Ground-state energy of a 6:1 mixture of vortices with Z = 1 and 26 in 2 dimensions

Classical vortices of the species P and Q, with charges Z = 1 and 26, fill a plane in the proportions 6:1. The pair energy is −Z_i Z_j ln r. A rigid background of charge density −1 neutralizes them, so a formula unit takes the area 32. Bound E₀, the infimum of the energy per formula unit P₆Q over all periodic arrangements, with any cell.

Bounds are rounded outwards (lower ones down, upper ones up). Gaps and other differences come from the printed bounds.

Spread each charge over a disc of radius a. That can only lower the repulsions, and the smeared system's field energy is nonnegative. Undoing the self-energy and the change in the background's attraction leaves (Z²/2)(ln a − 1/4) − πZa²/4 per particle (Onsager, Lieb and Narnhofer). With one radius for all, the best area is ΣZ²/ΣZ = 682/32, so a = 2.605 and E₀ ≥ 70.6 (bounds use the unrounded a). It's better to let each cover just the background that it neutralizes, which gives Z²(½ ln a − 3/8):
species | a | bound per particle | number
P | 0.56419 | −0.66119 | 6
Q | 2.8768 | 103.65896 | 1
The sum is E₀ ≥ 99.6918.

Neutral crystals can coexist as thick slabs, and their energies add. The table gives Ewald energies per particle. It has the pure crystals and the best compounds tried (overall or for this composition), whose free parameters are tuned within a range.
formula | structure type | if unmixed | change | value, at most
P | triangular | – | – | −0.660558
Q | triangular | – | – | 104.080625
PQ | honeycomb | 51.710034 | 0.031 | 51.740581
P₂Q | centred honeycomb | 34.253170 | −0.12 | 34.131082
P₄Q | squares in squares | 20.287679 | −0.014 | 20.273215
P₆Q | triangles in triangles | 14.302468 | −0.013 | 14.289053
The lowest combination with the right composition is 4 P + P₂Q, with E ≤ 99.7511. Here P₂Q is p6mm with a = 5.686, Q at (0, 0), P at (1/3, 2/3). This state is 0.0593 above the better smearing bound. Overlaps account (from unrounded values) for 0.5% (P–P), 14.7% (P–Q) and 0.7% (Q–Q), and field energy for the rest.

More generally, replace each pair energy by a smooth h_ij(r) that is no larger. If the matrix of Fourier transforms ĥ_ij(k) is positive semidefinite, the sum of h over all pairs and self-pairs is a sum of squares over k, so keeping k = 0 alone gives E₀ ≥ [Σ n_i n_j ∫(h_ij − v_ij)/32 − Σ n_i h_ii(0)]/2, where n = 6, 1 and v_ij is the true pair energy. A semidefinite program takes h_ij as a Gaussian-smoothed pair energy plus a polynomial in r² times a Gaussian, and interval arithmetic verifies it. Its dual is the relaxed optimum, a set of neighbour shells (uncertified, and counted only above 0.02 neighbours) that no crystal need have. The uniform discs aren't among these functions, which is why a low degree can do worse. The table has the nearest shell of each kind of pair. Gaps are relative to ΣZ² = 682, the coupling of a formula unit.
method | P around P | Q around P | Q around Q | lower bound | gap | seconds (per Gaussian width)
one radius | – | – | – | 70.6 | 4.3% | –
own radii | – | – | – | 99.6918 | 0.0087% | –
degree 3 | 10.7 at 1.29 | – | – | 95.43 | 0.63% | 0.2
degree 7 | 3.63 at 1.11 | 2.24 at 3.47 | 4.7 at 5.73 | 99.398 | 0.052% | 0.4
degree 15 | 2.83 at 1.07 | 1.91 at 3.36 | 3.89 at 5.67 | 99.6955 | 0.0082% | 0.9
degree 25 | 2.82 at 1.07 | 1.85 at 3.35 | 3.69 at 5.65 | 99.7182 | 0.0048% | 1.8
So 99.7182 ≤ E₀ ≤ 99.7511. For comparison, P has 6 P around P at 1.07; P₂Q has 3 P around P at 3.28, 3 Q around P at 3.28 and 6 Q around Q at 5.69.

Do the species mix? For one species with Z = 1 at density 1, the same method proves an energy ε of at least −0.6605588 per particle. By scaling, a fully separated state, whatever its crystals, has E ≥ Σ n Z²(ε + ¼ ln Z) ≥ 100.1172, and the pure crystals above give E ≤ 100.1173. The combination above is lower, so mixing saves between 0.3661 and 0.3991 per formula unit.